Second-order bounds on the electric field gradient at Cl in nitrosyl chloride

Nitrosyl chloride, ClNO, lies in the yz plane, with z pointing from N to O and Cl on the +y side. It has Cl–N = 2.00 Å, N–O = 1.14 Å and ∠ClNO = 114°. Ĥ is the Coulomb Hamiltonian of 8 electrons (24 more are frozen) in 8 orbitals: 2a″² 3a″² 12a′² 13a′² of Hartree–Fock (RHF) in cc-pVDZ, and the span of their 4 most occupied MP2 natural virtuals. Its rounded integrals define a finite-basis problem, not the continuum one. Energies are in Eh, with totals counted from E(RHF) = −588.713 Eh. The Fock levels are 2a″ −0.729 (58% on O), 3a″ −0.451, 12a′ −0.451, 13a′ −0.426 (57% on Cl), 4a″ 0.133 (57% on N), 14a′ 0.136 (52% on N), 15a′ 0.992 and 5a″ 0.998. Percentages are uncertified weights of orbitals on atoms and, below, of vectors in excitations i → a of the RHF determinant (only the largest are listed).

ψ is the lowest of 900 ¹A′ states (in Cs), and A is the electric field gradient at Cl, Σq(3x² − r²)/r⁵ over all other charges q, about that nucleus (in a.u.). Operators are projected on these states. Enclose ⟨A⟩ in ψ with a width quadratic in the error of the trial states φ: configuration interaction truncated by excitation rank. A sharp floor under the second level may be used. Bounds are rounded outwards. Widths are taken from the printed bounds; other table entries, intermediate steps and diagnostics use unrounded values.

As exceptions, shares of the width and ratios quoted in the text come from the printed numbers. The bound s on the sine of φ's angle to ψ is rounded up.

The one-electron matrix of A has the rounded eigenvalues −5.46, −0.12, −0.11, 0.005, 0.01, 0.04, 2.56, 3.25, and the nuclei and frozen electrons add 0.43. Filling the unrounded ones from either end with 4 pairs gives A₋ = −11 ≤ A ≤ A₊ = 12.2. The second ¹A′ level (48% 12a′ → 14a′), rounded down, is β = 0.153. A verified Cholesky factorization of Ĥ − β plus a rank-one term proves that only ψ lies below it (this step needs the whole matrix, and is not timed below). Let E and a be the means in φ, r = (Ĥ − E)φ, σ = ‖r‖ and f = (A − a)φ. By Temple and Eckart, the sine of φ's angle to ψ is at most s = σ/√(σ² + (β − E)²).

For x ⊥ φ, subtracting [Ĥ, |x⟩⟨φ| − |φ⟩⟨x|] from A leaves ⟨A⟩ unchanged since ψ is an eigenstate (the hypervirial theorem). In φ, the mean becomes a′ = a − 2⟨r, x⟩ and the spread ρ = ‖f − Kx‖, where K is Ĥ − E projected off φ. Splitting ψ along and across φ then puts ⟨A⟩ between a′ ∓ 2sρ + s²(A∓ − a′ ∓ 2σ‖x‖), and solving Kx ≈ f removes the term linear in s.

CISDTQ5 has E = −0.0961 and σ = 0.01616, so s = 0.01616/√(0.01616² + 0.2491²) ≈ 0.0648. It has a = −1.148, ‖f‖ = 3.348 and ⟨r, f⟩ = −5.26×10⁻⁵. On f, K has mean 0.39793 and root mean square 0.55821, so the best multiple is x = (0.39793/0.55821²) f = 1.28 f, with ρ = 3.348×√(1 − (0.39793/0.55821)²) ≈ 2.35. With x minimizing ρ among m vectors f, Kf, …:
m | ms | ρ | ‖x‖ | a′ | 2sρ | lower | upper
0 | – | 3.35 | 0 | −1.148 | 0.434 | −1.63 | −0.65
1 | 6 | 2.35 | 4.28 | −1.148 | 0.304 | −1.50 | −0.78
2 | 12 | 1.19 | 9.22 | −1.147 | 0.155 | −1.35 | −0.93
4 | 20 | 0.492 | 11.4 | −1.148 | 0.0638 | −1.26 | −1.02
8 | 30 | 0.0909 | 12.0 | −1.148 | 0.0118 | −1.21 | −1.07
16 | 44 | 0.00165 | 12.0 | −1.148 | 0.000214 | −1.20 | −1.09
32 | 71 | 5.57×10⁻⁷ | 12.0 | −1.148 | 7.21×10⁻⁸ | −1.20 | −1.09

At m = 16 the bounds are −1.148 − 0.000214 − 0.00419×(9.85 + 0.39) and −1.148 + 0.000214 + 0.00419×(13.35 + 0.39). The two terms in ρ are then 0.39% of the width, against 89% at m = 0. The last x is 61% 3a″ → 4a″, 24% 13a′ → 14a′ and 9.8% 3a″ 13a′ → 4a″ 14a′, and its largest contributions to a′ − a are −0.00012 (2a″² 3a″ 12a′ 13a′² → 4a″² 14a′² 15a′ 5a″), −6.7×10⁻⁵ (2a″² 12a′² 13a′² → 4a″² 14a′² 15a′²) and −6.2×10⁻⁵ (2a″² 12a′² 13a′² → 4a″² 14a′² 5a″²).

Diagonalization gives −1.14796, from which these errors are counted. Each row uses the first m within 15% of its best width, and the last column divides its width by 0.197, the distance from RHF's −1.345 to the uncertified true −1.148 (A₋ or A₊ marks a bound no better than that):
φ | dimension | σ | s | error of a | of the last a′ | width at m = 0 | m used | lower | upper | relative width
RHF | 1 | 0.352 | 0.918 | −0.20 | 0.080 | 23 | 0 | A₋ | A₊ | 120
CISD | 81 | 0.112 | 0.419 | 0.0048 | −0.0058 | 9.7 | 8 | −3.5 | 1.8 | 27
CISDT | 289 | 0.105 | 0.394 | 0.0091 | −0.0013 | 9.0 | 8 | −3.2 | 1.4 | 23
CISDTQ | 611 | 0.0186 | 0.0744 | 0.00089 | −6.2×10⁻⁵ | 1.2 | 16 | −1.21 | −1.07 | 0.71
CISDTQ5 | 819 | 0.0162 | 0.0648 | 0.00024 | −2.6×10⁻⁵ | 0.98 | 16 | −1.20 | −1.09 | 0.56
CISDTQ56 | 891 | 0.00138 | 0.00555 | 6.1×10⁻⁶ | −2.9×10⁻⁷ | 0.076 | 16 | −1.14828 | −1.14753 | 0.0038

For RHF the commutator gains less than 15%. From CISD to CISDTQ56, s falls 75-fold, the plain width 130-fold and the corrected one 7100-fold. The RHF value, −1.344754, is first excluded by CISDTQ, and CISDTQ56 proves that correlation in this space raises ⟨A⟩ by 0.19647 to 0.19723 a.u. ⟨A⟩ is negative, as CISDTQ is the first to prove. Of the uncertified shift, 0.197, changes of occupation (chiefly 2a″ −0.066, 3a″ −0.025, 13a′ −0.078, 4a″ +0.080 and 14a′ +0.083) supply 0.067. The other 0.130 is off-diagonal, A_pq times the density matrix, with its largest term from 3a″–4a″ (2×1.58×0.0430 ≈ 0.14).

Changing ∠ClNO from 114°, with new orbitals, CISDTQ56 gives:
∠ClNO | RHF | range | s | m | ρ | a′ | lower | upper
90° | −1.46 | [−10.6, 12.3] | 0.0066 | 16 | 0.0044 | −1.3240 | −1.3245 | −1.3233
120° | −1.32 | [−11, 12.1] | 0.0057 | 16 | 0.0020 | −1.12128 | −1.12163 | −1.12083
140° | −1.21 | [−11, 12.4] | 0.0064 | 32 | 2.0×10⁻⁶ | −0.99494 | −0.99535 | −0.99438
160° | −0.86 | [−11.2, 12.7] | 0.0090 | 32 | 1.1×10⁻⁵ | −0.8067 | −0.8076 | −0.8055

So ⟨A⟩ rises at each step from 90° to 160°.